Is there a gap in a qutrit chain with the moves 01 ↔ 10 and 02 ↔ 11?

Each site of an infinite chain has the states |0⟩, |1⟩, |2⟩, and H = Σhᵢ, where hᵢ acts on 2 consecutive sites as P₁ + P₂ + (1/2)P₃, with orthogonal projectors on
P₁: 3|01⟩ − 2|10⟩
P₂: 2|02⟩ − 3|11⟩
P₃: the span of |12⟩, |21⟩, |22⟩
Bound Δ, the infimum of the positive spectrum over all finite defects and domain walls between zero-energy states.

All bounds are rounded outwards (lower ones down, upper ones up). The percentage width comes from the printed bounds.

The moves conserve the count N(1) + 2N(2). Up to period 3, the repeating pattern on which no term acts is 0.

Upper bounds. H maps a finite defect in such patterns only to other shapes and positions of it, and any positive level among these is at least Δ (z is the Bloch phase per step, tried at ±1). A search of hundreds of defects for low levels gave this example:
- …000 1 000… only hops, in steps of 1. On it 13H = 13 − 6z − 6z⁻¹. At z = 1 this is 1/13.

On 3 sites, h₁+h₂ splits the strings on which it acts into connected classes:
001 010 100: [[9,−6,0], [−6,13,−6], [0,−6,4]]/13, eigenvalues 0, 7/13, 19/13
002 011 020 101 110: [[4,−6,0,0,0], [−6,18,0,−6,0], [0,0,4,0,−6], [0,−6,0,13,−6], [0,0,−6,−6,13]]/13, eigenvalues 0, 0.121, 0.637, 1.36, 1.88
012 021 102 111: [[31,0,−12,0], [0,21,0,−12], [−12,0,16,−12], [0,−12,−12,36]]/26, characteristic polynomial 676x⁴ − 2704x³ + 3499x² − 1590x + 180, eigenvalues 0.167, 0.639, 1.36, 1.83
022 112: [[21,−12], [−12,31]]/26, eigenvalues 1/2, 3/2
120 (and 1 more with this spectrum): 1/2
121 (and 4 more with this spectrum): 1
201 210: [[18,−12], [−12,21]]/26, characteristic polynomial 26x² − 39x + 9, eigenvalues (39 − 3√65)/52, (39 + 3√65)/52
202 211: [[8,−12], [−12,31]]/26, characteristic polynomial 26x² − 39x + 4, eigenvalues (39 − √1105)/52, (39 + √1105)/52

Lower bounds. Let εₘ be the least nonzero level of m consecutive terms with open ends. Terms more than 1 apart commute, so their products are ≥ 0, and ‖h‖ ≤ 1. Squaring the block and adding its translates, as Knabe did, then gives Δ ≥ (mεₘ − 1)/(m − 1), which no length below makes positive. More flexibly, a semidefinite program makes Σᵢⱼhᵢhⱼ/(m − |i − j|) − γΣhᵢ/m + Y⊗1 − 1⊗Y ≥ 0 on the block, where Y acts on the excited states of m − 1 terms, within each class of strings that they connect. Over all translates Y cancels and only distant products are missing, so H² ≥ γH and Δ ≥ γ.
m | largest matrix | εₘ ≥ | in the class of | unknowns in Y | γ | seconds
2 | 5 | 0.1107 | 202 | 5 | fails (≈ −0.70) | 0.03
3 | 12 | 0.0997 | 0002 | 39 | fails (≈ −0.021) | 0.05
4 | 30 | 0.0890 | 00002 | 243 | 0.0423 | 0.3
5 | 76 | 0.0817 | 000012 | 1538 | 0.0581 | 3
6 | 196 | 0.0759 | 0000012 | – | not run | 0.2

What mattered at m = 5. Each version of that inequality is limited by a worst block state (uncertified), whose products at distance 0, 1, … add up to about the best γ, in units of its energy. With Y = 0 it has 14, 31, 30, 19, 6% of its energy on successive terms, whereas Y forces equal shares.
version | % of its energy in the leading parts of h | products by distance | γ
Y = 0 | P₁: 81, P₂: 19 | 1.000, −1.146, ≈0, ≈0, ≈0 | none
no products beyond distance 1 | P₁: 68, P₂: 32 | 1.000, −1.171 | none
full | P₁: 87, P₂: 13, the rest: <1 | 0.9997, −0.9475, 0.0026, 0.0018, 0.0016 | 0.0581

So 0.0581 ≤ Δ ≤ 1/13, a width of 24% of the upper bound.